Lower bounds from smaller clusters, for charges (+4, −2, −1, −1) of masses (1.5, 1.5, 1, 1)

Four point charges move in continuous three-dimensional space, with H = Σ pᵢ²/2mᵢ + Σᵢ<ⱼ qᵢqⱼ/rᵢⱼ and ħ = 1. Particles 1 to 4 have charges +4, −2, −1, −1 and masses 1.5, 1.5, 1, 1. E is the bottom of the spectrum, at zero total momentum, with identical particles symmetric in space. Labels such as 12 name groups of particles. Bound E by splitting H.

Bounds are rounded outwards (lower ones down, upper ones up). Gaps, and percentages of them, come from the printed numbers.

If H is split into pieces, E is at least the sum of their ground energies. An attraction −g/r with kinetic energy νk²/2, where the momentum k is conjugate to the separation, has the ground energy −g²/(2ν). An isolated pair has ν = 1/mᵢ + 1/mⱼ:
attracting pairs | g | ν | energy alone
12 | 8 | 4/3 | −24
13, 14 | 4 | 5/3 | −4.8

Drop the repulsions (23, 24, 34) and divide each particle's kinetic energy equally among its attractions. Rounded down, the pairs get ν₁₂ = 8/9; ν₁₃ = ν₁₄ = 11/9, so E ≥ −½[64/(8/9) + 2 × 16/(11/9)] ≥ −49.091. Better, particle 1 gives all to 12. Then ν₁₂ = 4/3; ν₁₃ = ν₁₄ = 1, and E ≥ −½[64/(4/3) + 2 × 16/1] = −40.000.

At zero total momentum p₁ can be eliminated, and any combination Σcₙpₙ with cⱼ − cᵢ = 1 (and c₁ = 0) is conjugate to the separation of i and j. A semidefinite program picks
k₁₂ = p₂ + 0.4p₃ + 0.4p₄, ν₁₂ = 1.307
k₁₃ = 0.09p₂ + p₃ + 0.16p₄, ν₁₃ = 1.414
k₁₄ = 0.09p₂ + 0.16p₃ + p₄, ν₁₄ = 1.414
To three decimals, Σνk² is 1.33p₂² + 1.659p₃² + 1.659p₄² + 1.341p₂·p₃ + 1.341p₂·p₄ + 1.323p₃·p₄, and twice the kinetic energy is 1.333p₂² + 1.667p₃² + 1.667p₄² + 1.333p₂·p₃ + 1.333p₂·p₄ + 1.333p₃·p₄. Unrounded, the latter minus the former is positive semidefinite. So E ≥ −½[64/1.307 + 2 × 16/1.414] ≥ −35.799.

A triple can also keep part of a repulsion. Each takes a positive part of the kinetic form, which fixes its three ν (rounded here, with their shares of the isolated values; the rest of each is spent in triples that lack that pair). Its energy is at least inf (hφ)/φ for its Hamiltonian h and any φ > 0 (Barta). Here log φ is a polynomial of 255 terms in compactified distances, and Bernstein expansions verify the infimum. With optimized shares:
123 (and likewise 124): potential −4/r₁₂ − 2.6/r₁₃ + 2/r₂₃, with ν₁₂ = 0.6663 (50%), ν₁₃ = 0.7996 (48%), ν₂₃ = 0.6535 (39%). Its pair 12 alone would have −12.01, and the triple is above −12.4490.
134: potential −1.4/r₁₃ − 1.4/r₁₄ + 1/r₃₄, with ν₁₃ = 0.7800 (47%), ν₁₄ = 0.7800 (47%), ν₃₄ = 0.9129 (46%). Its pair 13 alone would have −1.256, and the triple is above −1.5832.
So E ≥ −2 × 12.4490 − 1.5832 ≥ −26.482.

From above, 200 correlated Gaussians give E ≤ −26.299, in ball arithmetic. Relative to that energy:
pieces | E ≥ | gap | seconds
pairs, equal shares | −49.091 | 87% | –
pairs, tuned shares | −40.000 | 52% | –
pairs, mixed momenta | −35.799 | 36% | 0.04
triples | −26.482 | 0.70% | 44
Thus −26.482 ≤ E ≤ −26.299, from the row for triples. Triples close 98% of the gap that pairs leave.

The rest is uncertified. The triples' own trial energies add up to −26.401, so up to about 44% of their gap comes from bounding them, and the rest from the splitting. With the repulsions dropped, the best triples would give about −35.5. In the Gaussian state the repulsion is 5.08 (23, 24) and 0.781 (34), or 62% of the pairs' gap of 9.500. Each triple's mean in that state exceeds its bound. The last column is the loss, relative to |E|, of the best splitting without that triple and its copies.
triple | mean | excess, over all copies | loss without it
123 (×2) | −12.3740 | 0.1500 | 28%
134 | −1.5510 | 0.0322 | 3.4%

The relaxations' optimal ⟨1/r⟩, beside the Gaussian state's:
pairs | coupling | pairs' optimum | triples' optimum | Gaussians
12 | −8 | 6.12 | 5.9 | 5.96
13, 14 | −4 | 2.83 | 1.4 | 1.35
23, 24 | +2 | dropped | 1.3 | 1.27
34 | +1 | dropped | 0.76 | 0.781